Ground-state bootstrap of a Kerr oscillator with two- and three-photon driving

A bosonic mode a has, with no cut-off on the number of quanta,
  H = a†²a² + (a†² + a²) − 0.5(a†³ + a³).
Bound its lowest eigenvalue E₀ on both sides.

Bounds, including derived ones, are rounded outwards (lower ones down, upper ones up). Widths and growth factors come from the printed numbers, and keep two significant digits.

Means are taken in a ground state, averaged over complex conjugation, so they are real. The equation of motion is
  [a, H] = 2a†a² − 1.5a†² + 2a†
For y(m, n) = ⟨a†ᵐaⁿ⟩, stationarity is the recursion
  2(m − n) y(m + 1, n + 1) + 1.5n y(m + 2, n − 1) − 1.5m y(m − 1, n + 2) − 2n y(m + 1, n − 1) + (m − n)(m + n − 1) y(m, n) + 2m y(m − 1, n + 1) + 1.5n(n − 1) y(m + 1, n − 2) − 1.5m(m − 1) y(m − 2, n + 1) − n(n − 1) y(m, n − 2) + m(m − 1) y(m − 2, n) + 0.5n(n − 2)(n − 1) y(m, n − 3) − 0.5m(m − 2)(m − 1) y(m − 3, n) = 0
Some of its first cases, as ⟨[O, H]⟩ = 0, are
  O = a: 2⟨a†a²⟩ − 1.5⟨a²⟩ + 2⟨a⟩ = 0
  O = a²: 4⟨a†a³⟩ − 3⟨a†a²⟩ + 2⟨a²⟩ + 4⟨a†a⟩ − 3⟨a⟩ + 2 = 0
  O = a†a²: 2⟨a†²a³⟩ + 1.5⟨a⁴⟩ − 3⟨a†a³⟩ − 2⟨a³⟩ + 6⟨a†a²⟩ − 3⟨a²⟩ + 2⟨a⟩ = 0
  O = a³: 6⟨a†a⁴⟩ − 4.5⟨a†²a²⟩ + 6⟨a³⟩ + 6⟨a†a²⟩ − 9⟨a†a⟩ + 6⟨a⟩ − 3 = 0
No operator lowers the ground energy, so ⟨O†[H, O]⟩ ≥ 0:
  O = a: −2⟨a†²a²⟩ + 1.5⟨a³⟩ − 2⟨a²⟩ ≥ 0
  O = a†: 2⟨a†²a²⟩ − 1.5⟨a³⟩ + 2⟨a²⟩ + 4⟨a†a⟩ ≥ 0
  O = a†a: 4.5⟨a³⟩ − 4⟨a²⟩ ≥ 0
  O = a²: −4⟨a†³a³⟩ + 3⟨a†a⁴⟩ − 4⟨a†a³⟩ − 2⟨a†²a²⟩ + 3⟨a³⟩ − 2⟨a²⟩ ≥ 0
  O = a†²: 4⟨a†³a³⟩ − 3⟨a†a⁴⟩ + 4⟨a†a³⟩ + 26⟨a†²a²⟩ − 9⟨a³⟩ + 10⟨a²⟩ + 32⟨a†a⟩ + 4 ≥ 0

For a short certificate, H equals −2.27 + v†Gv, where the positive pivots of G's Gaussian elimination show that it is a sum of squares:
  v = (a², a†a, a, a†, 1), G = [0.9103, 0, 0.149, −0.5, 1.02; 0, 0.0897, −0.0906, −0.0584, −0.265; 0.149, −0.0906, 0.1233, −0.02, 0.44; −0.5, −0.0584, −0.02, 0.317, −0.3816; 1.02, −0.265, 0.44, −0.3816, 1.953], pivots ≈ 0.91, 0.090, 0.0074, 0.0032, 0.018
So E₀ ≥ −2.27.

By themselves, squares O†O with O above degree 2 add nothing, since their leading terms can't cancel. They count in the rows that impose both ⟨O†O⟩ ≥ 0 and ⟨O†[H, O]⟩ ≥ 0. The table has the least and greatest ⟨H⟩ that the constraints allow, for all O up to a degree, from exactly checked semidefinite duals. The width between them is relative to 0.265, the best upper bound's gain over the best coherent state, whose energy is about −1.668.

constraints | free moments | lower | upper | width | seconds
squares only | 8 | −2.128 | none | — | 0.01
both, degree 2 | 8 | −2.128 | −0.982 | 4.3 | 0.03
both, degree 3 | 11 | −1.9370 | −1.789 | 0.56 | 0.05
both, degree 4 | 14 | −1.932691 | −1.849 | 0.32 | 0.1
both, degree 5 | 17 | −1.932674018 | −1.932673947 | 2.7×10⁻⁷ | 0.2

A trial state with 70 oscillator states gives E₀ ≤ −1.932674017. With constraints left out at degree 4, each bound's distance from the opposite end of the best interval, [−1.932674018, −1.932674017], grows by the factor in brackets:

restriction | lower | upper
O above degree 2 only annihilates | −2.082 (×8800) | −1.774 (×1.9)
O above degree 2 has at most one creation operator | −1.9345 (×110) | −1.812 (×1.4)
⟨O†[H, O]⟩ ≥ 0 only to degree 3, stationarity kept | −1.932710 (×2.1) | −1.835 (×1.2)
⟨O†O⟩ only to degree 3 | −1.9362 (×210) | −1.807 (×1.5)

With ⟨H⟩ at most the trial state's energy, the constraints bound other means, beside uncertified values.

mean of | certified at degree 4 | an optimum with squares only
a†a | [1.51310, 1.51315] | 1.77
a†²a² | [2.41074, 2.41080] | 2.81
a† + a | [−0.77961, −0.77955] | −1.05
a†² + a² | [−2.44563, −2.44559] | −2.60

The best coherent state, rounded to a = −0.4 + 1.2i, gives E₀ ≤ −1.664. On the Fock states |0⟩, |1⟩, |3⟩, |4⟩, |6⟩,
  H = [0, 0, −0.5√6, 0, 0; 0, 0, √6, −√6, 0; −0.5√6, √6, 6, 0, −√30; 0, −√6, 0, 12, √30; 0, 0, −√30, √30, 30],
and the vector (−0.33, 1, −0.46, 0.23, −0.12) gives E₀ ≤ −1.67. The ratio ⟨a†²a²⟩/⟨a†a⟩² is in [1.0528, 1.0530], so the quanta are bunched. The variance of a + a† is in [0.9727, 0.9731], below the vacuum's 1.